Borromean windows of ABCD and its parts, in two-Yukawa wells

Particles move in the three-dimensional continuum at zero total momentum, with H = Σkᵢpᵢ² + gΣxᵢⱼ v(rᵢⱼ), p = −i∇ and v(r) = 2 exp(−3r)/r − exp(−r)/r. Here k = ħ²/2m is 1/3 for A, 1/4 for B, 1/10 for C and 1 for D, and x is 1 for AB, 0.63 for AC, 1.9 for AD, 0.48 for BC, 2.1 for BD and 1.5 for CD. For ABC, ABD, ACD, BCD and ABCD, numbered as written, bound the critical g above which H has negative spectrum. Which can be bound while none of their parts is?

Bounds are rounded outwards (lower ones down, upper ones up), which can only narrow a proved window. The table's ratios come from the printed bounds, and are also rounded outwards.

Counting nodes at zero energy shows that p² + gv first binds at g₀ ∈ [2.9453, 2.9454]. So a pair binds at g₀(kᵢ + kⱼ)/x, which is in [1.718, 1.719] for AB, [2.025, 2.026] for AC, [2.066, 2.067] for AD, [2.147, 2.148] for BC, [1.753, 1.754] for BD and [2.159, 2.160] for CD.
If the kinetic energy T is at least Σaᵢⱼpᵢⱼ², with each pᵢⱼ conjugate to rᵢⱼ, then H ≥ 0 for g ≤ g₀ min(a/x). The naive shares (kᵢ + kⱼ)/(number of bodies − 1) drop each pair's overall motion, and Hall and Post's (kᵢ + kⱼ)(mᵢ + mⱼ)/Σm do not. Better still, take a simplex with squared edges Dᵢⱼ, put (Dⱼₗ − Dᵢₗ)/2Dᵢⱼ of each spectator's pₗ into pᵢⱼ, match T whenever pᵢ = −pⱼ and the rest vanish, and tune D until a is nearly proportional to x. Shares and their equations are exact rationals, used unrounded, and decimals of a/x are rounded down. In the other direction, a trial state has negative energy above g = ⟨T⟩/⟨−Σxv⟩.

ABC. For AB, AC and BC, the naive a/x = (7/24, 0.3439, 0.3645) gives 0.859, and Hall and Post's (0.2401, 0.5259, 0.6004) gives only 0.707. Edges D₁₂ = 35, D₁₃ = 32 and D₂₃ = 30 give p₁₂ = (p₁ − p₂)/2 − (1/35)p₃, p₁₃ = (p₁ − p₃)/2 − (5/64)p₂ and p₂₃ = (p₂ − p₃)/2 − (1/20)p₁. Matching needs
a₁₂ + 0.3342 a₁₃ + 0.3025 a₂₃ ≈ 0.5833
0.2794 a₁₂ + a₁₃ + 0.2025 a₂₃ ≈ 0.4333
0.2222 a₁₂ + 0.1780 a₁₃ + a₂₃ ≈ 0.35
so T ≈ 0.4303 p₁₂² + 0.2714 p₁₃² + 0.2061 p₂₃². Now a/x ≥ (0.4302, 0.4307, 0.4293), and nothing binds up to 1.264.

ABD. For AB, AD and BD, the naive a/x = (7/24, 0.3508, 0.2976) gives 0.859, and Hall and Post's (0.5104, 0.3508, 0.3720) gives 1.033. Edges D₁₂ = 34, D₁₃ = 54 and D₂₃ = 49 give p₁₂ = (p₁ − p₂)/2 − (5/68)p₃, p₁₃ = (p₁ − p₃)/2 + (5/36)p₂ and p₂₃ = (p₂ − p₃)/2 + (10/49)p₁. Matching needs
a₁₂ + 0.1304 a₁₃ + 0.0876 a₂₃ ≈ 0.5833
0.3289 a₁₂ + a₁₃ + 0.4957 a₂₃ ≈ 1.333
0.1819 a₁₂ + 0.4082 a₁₃ + a₂₃ ≈ 1.25
so T ≈ 0.4072 p₁₂² + 0.7728 p₁₃² + 0.8605 p₂₃². Now a/x ≥ (0.4072, 0.4067, 0.4097), and nothing binds up to 1.197.

ACD. For AC, AD and CD, the naive a/x = (0.3439, 0.3508, 11/30) gives 1.012, and Hall and Post's (0.6386, 0.2005, 0.5761) gives only 0.590. Edges D₁₂ = 42, D₁₃ = 73 and D₂₃ = 65 give p₁₂ = (p₁ − p₂)/2 − (2/21)p₃, p₁₃ = (p₁ − p₃)/2 + (23/146)p₂ and p₂₃ = (p₂ − p₃)/2 + (31/130)p₁. Matching needs
a₁₂ + 0.1173 a₁₃ + 0.0684 a₂₃ ≈ 0.4333
0.3543 a₁₂ + a₁₃ + 0.5453 a₂₃ ≈ 1.333
0.1638 a₁₂ + 0.4324 a₁₃ + a₂₃ ≈ 1.1
so T ≈ 0.2858 p₁₂² + 0.8607 p₁₃² + 0.6811 p₂₃². Now a/x ≥ (0.4536, 0.4529, 0.4540), and nothing binds up to 1.333.

BCD. For BC, BD and CD, the naive a/x = (0.3645, 0.2976, 11/30) gives 0.876, and Hall and Post's (0.6805, 0.1984, 0.5377) gives only 0.584. Edges D₁₂ = 33, D₁₃ = 54 and D₂₃ = 53 give p₁₂ = (p₁ − p₂)/2 − (1/66)p₃, p₁₃ = (p₁ − p₃)/2 + (5/27)p₂ and p₂₃ = (p₂ − p₃)/2 + (21/106)p₁. Matching needs
a₁₂ + 0.0991 a₁₃ + 0.0911 a₂₃ ≈ 0.35
0.2654 a₁₂ + a₁₃ + 0.4874 a₂₃ ≈ 1.25
0.2351 a₁₂ + 0.4695 a₁₃ + a₂₃ ≈ 1.1
so T ≈ 0.2042 p₁₂² + 0.8858 p₁₃² + 0.6361 p₂₃². Now a/x ≥ (0.4254, 0.4217, 0.4240), and nothing binds up to 1.242.

ABCD. For AB, AC, AD, BC, BD and CD, the naive a/x = (7/36, 0.2292, 0.2339, 0.2430, 0.1984, 11/45) gives 0.572, and Hall and Post's (0.2268, 0.4967, 0.1559, 0.5671, 0.1653, 0.4481) gives only 0.459. Edges D₁₂ = 101, D₁₃ = 91, D₁₄ = 153, D₂₃ = 82, D₂₄ = 141 and D₃₄ = 135 give p₁₂ = (p₁ − p₂)/2 − (9/202)p₃ − (6/101)p₄, p₁₃ = (p₁ − p₃)/2 − (19/182)p₂ − (9/91)p₄, p₁₄ = (p₁ − p₄)/2 + (20/153)p₂ + (22/153)p₃, p₂₃ = (p₂ − p₃)/2 − (5/82)p₁ − (3/82)p₄, p₂₄ = (p₂ − p₄)/2 + (26/141)p₁ + (53/282)p₃ and p₃₄ = (p₃ − p₄)/2 + (31/135)p₁ + (59/270)p₂. Matching needs
a₁₂ + 0.3653 a₁₃ + 0.1364 a₁₄ + 0.3147 a₂₃ + 0.0996 a₂₄ + 0.00012 a₃₄ ≈ 0.5833
0.2965 a₁₂ + a₁₃ + 0.1269 a₁₄ + 0.1927 a₂₃ + (1.3×10⁻⁵) a₂₄ + 0.0731 a₃₄ ≈ 0.4333
0.3129 a₁₂ + 0.3587 a₁₃ + a₁₄ + 0.00059 a₂₃ + 0.4684 a₂₄ + 0.5324 a₃₄ ≈ 1.333
0.2074 a₁₂ + 0.1565 a₁₃ + 0.00017 a₁₄ + a₂₃ + 0.0974 a₂₄ + 0.0792 a₃₄ ≈ 0.35
0.1941 a₁₂ + (3.0×10⁻⁵) a₁₃ + 0.3978 a₁₄ + 0.2879 a₂₃ + a₂₄ + 0.5163 a₃₄ ≈ 1.25
0.00022 a₁₂ + 0.1609 a₁₃ + 0.4145 a₁₄ + 0.2148 a₂₃ + 0.4733 a₂₄ + a₃₄ ≈ 1.1
so T ≈ 0.3146 p₁₂² + 0.2000 p₁₃² + 0.6013 p₁₄² + 0.1514 p₂₃² + 0.6621 p₂₄² + 0.4727 p₃₄². Now a/x ≥ (0.3146, 0.3174, 0.3164, 0.3154, 0.3152, 0.3151), and nothing binds up to 0.926.

Sums of correlated Gaussians (their number and time in brackets) give upper bounds. The last column is the critical g relative to the g at which one of the cluster's pairs first binds, so it is at most 1.
cluster | critical g ≥ | ≤, small basis | ≤, large basis | ratio
ABC | 1.264 | 1.548 (8, 0.1 s) | 1.517 (32, 0.9 s) | [0.735, 0.884]
ABD | 1.197 | 1.469 (8, 0.1 s) | 1.442 (32, 1.4 s) | [0.696, 0.840]
ACD | 1.333 | 1.635 (8, 0.2 s) | 1.606 (32, 0.9 s) | [0.657, 0.794]
BCD | 1.242 | 1.522 (8, 0.1 s) | 1.496 (32, 0.9 s) | [0.708, 0.854]
ABCD | 0.926 | 1.208 (10, 0.3 s) | 1.188 (48, 4.4 s) | [0.538, 0.692]
ABC is bound with no bound part for 1.517 < g ≤ 1.718. ABD is bound with no bound part for 1.442 < g ≤ 1.718. ACD is bound with no bound part for 1.606 < g ≤ 2.025. BCD is bound with no bound part for 1.496 < g ≤ 1.753. ABCD is bound with no bound part for 1.188 < g ≤ 1.197.